The Jordan–Wigner solution of the XY model in a field on an open chain of four sites

Each site has a spin ½ with Pauli matrices X, Y, Z, and a string is a product of these. Enclose the lowest eigenvalue E₀ of
  (a) H = −3X₁X₂ − X₂X₃ − X₃X₄ + Y₁Y₂ − Y₂Y₃ − Y₃Y₄ − Z₁ − Z₂ − Z₃ − Z₄
  (b) H = −2X₁X₂ − X₂X₃ − 2X₃X₄ − 3Y₁Y₂ − 2Y₂Y₃ − 3Y₃Y₄ − 3Z₁ − Z₂ − Z₃ − 3Z₄
  (c) H = −2X₁X₂ − 3X₂X₃ − 2X₃X₄ + Y₁Y₂ − Y₂Y₃ + Y₃Y₄ − Z₁ − Z₂ − Z₃ − Z₄
  (d) H = −X₁X₂ + 2X₂X₃ − X₃X₄ + Y₁Y₂ + 2Y₂Y₃ + Y₃Y₄ − Z₁ − Z₂ − Z₃ − Z₄

Bounds, including intermediate ones, are rounded outwards (lower ones down, upper ones up). Percentages come from the rounded numbers as printed.

(a) Let aⱼ = Z₁⋯Zⱼ₋₁Xⱼ and bⱼ = Z₁⋯Zⱼ₋₁Yⱼ, which all anticommute and square to 1. Then X₁X₂ = ia₂b₁, X₂X₃ = ia₃b₂, X₃X₄ = ia₄b₃, Y₁Y₂ = ia₁b₂, Y₂Y₃ = ia₂b₃, Y₃Y₄ = ia₃b₄, Z₁ = −ia₁b₁, Z₂ = −ia₂b₂, Z₃ = −ia₃b₃, Z₄ = −ia₄b₄. So H = Σ Mⱼₖ iaⱼbₖ. Rotating the a's and the b's separately makes M diagonal, so the levels are Σ ±ε over its singular values ε.

Here M = [[1, 1, 0, 0], [−3, 1, −1, 0], [0, −1, 1, −1], [0, 0, −1, 1]] and MMᵀ = [[2, −2, −1, 0], [−2, 11, −2, 1], [−1, −2, 3, −2], [0, 1, −2, 2]], with characteristic polynomial x⁴ − 18x³ + 79x² − 82x + 1. Its roots x = ε² give
  0.11 < ε < 0.12, where it goes from about 0.019 to −0.16
  1.22 < ε < 1.23, where it goes from about −0.48 to 0.67
  2.12 < ε < 2.13, where it goes from about 2.1 to −2.2
  3.46 < ε < 3.47, where it goes from about −1.7 to 64
The lowest level is at least −0.12 − 1.23 − 2.13 − 3.47 = −6.95 and at most −6.910.

So −6.950 ≤ E₀ ≤ −6.910, and the gap 2ε to the next level is at least 0.22. The term-by-term bound, −12, is 73% deeper than this lower bound.

(b) Here M = [[3, −3, 0, 0], [−2, 1, −2, 0], [0, −1, 1, −3], [0, 0, −2, 3]] and MMᵀ = [[18, −9, 3, 0], [−9, 9, −3, 4], [3, −3, 11, −11], [0, 4, −11, 13]], with characteristic polynomial x⁴ − 51x³ + 717x² − 2023x + 81. Its roots x = ε² give
  0.2 < ε < 0.21, where it goes from about 1.2 to −6.8
  1.92 < ε < 1.93, where it goes from about −3.1 to 51
  4.4 < ε < 4.41, where it goes from about 64 to −163
  5.28 < ε < 5.29, where it goes from about −42 to 574
The lowest level is at least −0.21 − 1.93 − 4.41 − 5.29 = −11.84 and at most −11.800.

So −11.840 ≤ E₀ ≤ −11.800, and the gap 2ε to the next level is at least 0.4. The term-by-term bound, −21, is 77% deeper than this lower bound.

(c) Here M = [[1, 1, 0, 0], [−2, 1, −1, 0], [0, −3, 1, 1], [0, 0, −2, 1]] and MMᵀ = [[2, −1, −3, 0], [−1, 6, −4, 2], [−3, −4, 11, −1], [0, 2, −1, 5]], with characteristic polynomial x⁴ − 24x³ + 164x² − 337x + 36. Its roots x = ε² give
  0.33 < ε < 0.34, where it goes from about 1.2 to −0.80
  1.9 < ε < 1.91, where it goes from about −2.6 to 1.1
  2.5 < ε < 2.51, where it goes from about 2.5 to −3.8
  3.73 < ε < 3.74, where it goes from about −73 to 8.2
The lowest level is at least −0.34 − 1.91 − 2.51 − 3.74 = −8.5 and at most −8.460.

So −8.500 ≤ E₀ ≤ −8.460, and the gap 2ε to the next level is at least 0.66. The term-by-term bound, −14, is 65% deeper than this lower bound.

(d) Here M = [[1, 1, 0, 0], [−1, 1, 2, 0], [0, 2, 1, 1], [0, 0, −1, 1]] and MMᵀ = [[2, 0, 2, 0], [0, 6, 4, −2], [2, 4, 6, 0], [0, −2, 0, 2]], with characteristic polynomial x⁴ − 16x³ + 64x² − 64x = x(x − 4)(x² − 12x + 16). Its roots x = ε² give
  ε² = 4, so ε = 2
  ε² = 0, so ε = 0
  ε² = 6 − 2√5, so 1.236 < ε < 1.237
  ε² = 6 + 2√5, so 3.236 < ε < 3.237
The lowest level is at least −1.237 − 2 − 3.237 = −6.474 and at most −6.472.

So −6.474 ≤ E₀ ≤ −6.472, and a zero mode makes it degenerate. The term-by-term bound, −12, is 85% deeper than this lower bound.